Temple's bound for an excited level of He₂H₃⁶⁺ as a pentagon

Nuclei 1–5, of charges 1, 1, 2, 1, 2, are fixed in order around a regular pentagon of side 2.5 about the origin of the xy plane, with 1 on the x axis. An electron in ℝ³, at distances r₁, …, r₅ from them, has H = −½Δ − 1/r₁ − 1/r₂ − 2/r₃ − 1/r₄ − 2/r₅ in atomic units. We enclose the lowest level E that transforms like sin 5φ (φ is the azimuth) under C₂v, about the centroid, from a trial function's mean ⟨H⟩ and variance σ².

Bounds are rounded outwards (lower ones down, upper ones up), and gaps come from the printed numbers. Each basis's ⟨H⟩ and Eckart's numerator are rounded up, and ρ and Eckart's denominator down.

The point group C₂v makes the sites within {1,2} and {3,5} equivalent. The distances, which the sums use unrounded, are
site | to 1 | to 2 | to 3 | to 4 | to 5 | others' charge/distance, summed
1 | 0 | 2.5 | 4.05 | 4.05 | 2.5 | 1.94
3 | 4.05 | 2.5 | 0 | 2.5 | 4.05 | 1.54
4 | 4.05 | 4.05 | 2.5 | 0 | 2.5 | 2.09

All trial functions below have E's symmetry. If ρ is at most the next level of that symmetry, then ⟨(H−E)(H−ρ)⟩ ≥ 0, so E ≥ ⟨H⟩ − σ²/(ρ − ⟨H⟩) once ⟨H⟩ < ρ. Birman–Schwinger with N Sturmian shells on each of the 5 sites and a bounded tail certifies these floors under the first three such levels:
N | lowest | second | third | time
2 | −6.73 | −4.50 | −3.58 | 30 ms
4 | −4.54 | −2.62 | −2.21 | 40 ms
6 | −3.91 | −2.33 | −1.91 | 70 ms
8 | −3.71 | −2.28 | −1.82 | 0.1 s
12 | −3.60 | −2.25 | −1.78 | 1.7 s
14 | −3.583 | −2.246 | −1.774 | 4.2 s
So take ρ = −2.25.

As a first trial function u, add up
3e^(−0.4rᵢ²) + 10e^(−2rᵢ²) + 7e^(−12rᵢ²) for i = 3, and its negative for i = 5.
With T = −½Δ and V = T − H, normalized u has ⟨T⟩ = 1.88, ⟨V⟩ = 5.39, ‖Tu‖² = 12.68, 2⟨Tu,Vu⟩ = 39.40 and ⟨V²⟩ = 42.51. So ⟨H⟩ is in [−3.51, −3.50] and σ² = ‖Hu‖² − ⟨H⟩² ≈ 12.68 − 39.40 + 42.51 − 12.30, from unrounded integrals, is at most 3.49, which gives E ≥ −3.51 − 3.49/1.25 ≥ −6.31.

Now give each site Gaussians with exponents 0.04×2.5ʲ, j = 0–32 for s, 0–16 for p, 0–7 for d and 2–5 for f, and keep their combinations of that symmetry; the interval integrals take 22 s. Temple uses the Ritz vector, and Lehmann's bound is Temple's maximized over the basis, which grows in j or in angular momentum, whichever gives the smaller σ². The split is the percentage of σ² within 0.06 of a site, from 0.06 to 0.6, and beyond 0.6 (uncertified).
basis | size | ⟨H⟩ | σ² ≤ | split | Temple | Lehmann | its gap/(−E)
s, j≤4 | 10 | −3.359 | 4.20 | 40/52/8 | −7.15 | −5.37 | 57%
s, j≤7 | 16 | −3.530 | 2.95 | 87/12/1 | −5.84 | −4.74 | 34%
s, j≤11 | 24 | −3.535 | 0.607 | 95/1/4 | −4.01 | −3.93 | 11%
s, j≤16 | 34 | −3.5354 | 0.0909 | 67/4/29 | −3.607 | −3.604 | 1.9%
s, j≤21 | 44 | −3.5354 | 0.0363 | 17/11/72 | −3.564 | −3.562 | 0.75%
sp, j≤21 | 129 | −3.54841 | 0.00801 | 76/2/22 | −3.5546 | −3.5544 | 0.17%
sp, j≤26 | 139 | −3.54841 | 0.00266 | 26/6/68 | −3.5505 | −3.5502 | 0.050%
spd, j≤26 | 195 | −3.548795 | 0.000815 | 75/2/23 | −3.54943 | −3.54940 | 0.017%
spd, j≤32 | 207 | −3.548795 | 0.000244 | 17/7/76 | −3.54899 | −3.54897 | 0.0049%
spdf, j≤32 | 247 | −3.5488125 | 0.000111 | 37/12/51 | −3.548898 | −3.548888 | 0.0021%
In the last row Temple's bound is 0.000111/1.30 ≈ 8.5×10⁻⁵ under ⟨H⟩, and beats the Sturmian floor −3.583.

Raising the top exponent from 954 to 93132 divides σ² by 6.7 and lifts Temple's bound by 0.40, while the unrounded ⟨H⟩ moves by 2×10⁻⁵. A missing cusp costs variance in proportion to (charge × ψ)² at the site. The best ψ has |ψ| = 0.028 at {1,2}, |ψ| = 1.1 at {3,5} and |ψ| < 0.0001 at {4}, which, counting every site, predicts shares of <1%, 100% and <1%; within 0.06 of the sites, the row s, j≤11 has <1%, 100% and <1%. In the row s, j≤4, Lehmann's vector cuts Temple's error, measured from −3.5488125, 2.0-fold although only 60% of it is the wanted state; 20% is the last row's second Ritz state, at −2.24.

Leaving out some of the 247 functions moves the two unrounded bounds as follows:
left out | ⟨H⟩ rises by | Lehmann falls by
j>11 | 2.3×10⁻⁵ | 0.24
exponents up to 0.1 | 4.4×10⁻⁷ | 2.4×10⁻⁶
p | 0.0020 | 0.0049
d | 0.00035 | 0.00076
f | 1.7×10⁻⁵ | 7.8×10⁻⁵
those on {1,2} | 0.00034 | 0.00018
those on {3,5} | 0.65 | 0.59
those on {4} | 4.4×10⁻⁵ | 0.00017

The second level's floor from N = 2, −4.50, is under E itself and can't serve as ρ. With ρ = −2.62 from N = 4, Temple's last gap would be 0.00012 in place of 8.5×10⁻⁵. Lehmann's method with two levels under ρ = −1.78 gives E ≥ −3.548868. Its floor for the second level of this symmetry, with the second Ritz value, puts that level in [−2.23903, −2.23891], which is [1.30978, 1.30996] above E. By Eckart's inequality, at most (⟨H⟩ − E)/(ρ − E) ≤ 5.6×10⁻⁵/1.29 ≤ 4.4×10⁻⁵ of the last Ritz vector's squared norm lies outside the true state. Altogether −3.548868 ≤ E ≤ −3.5488125.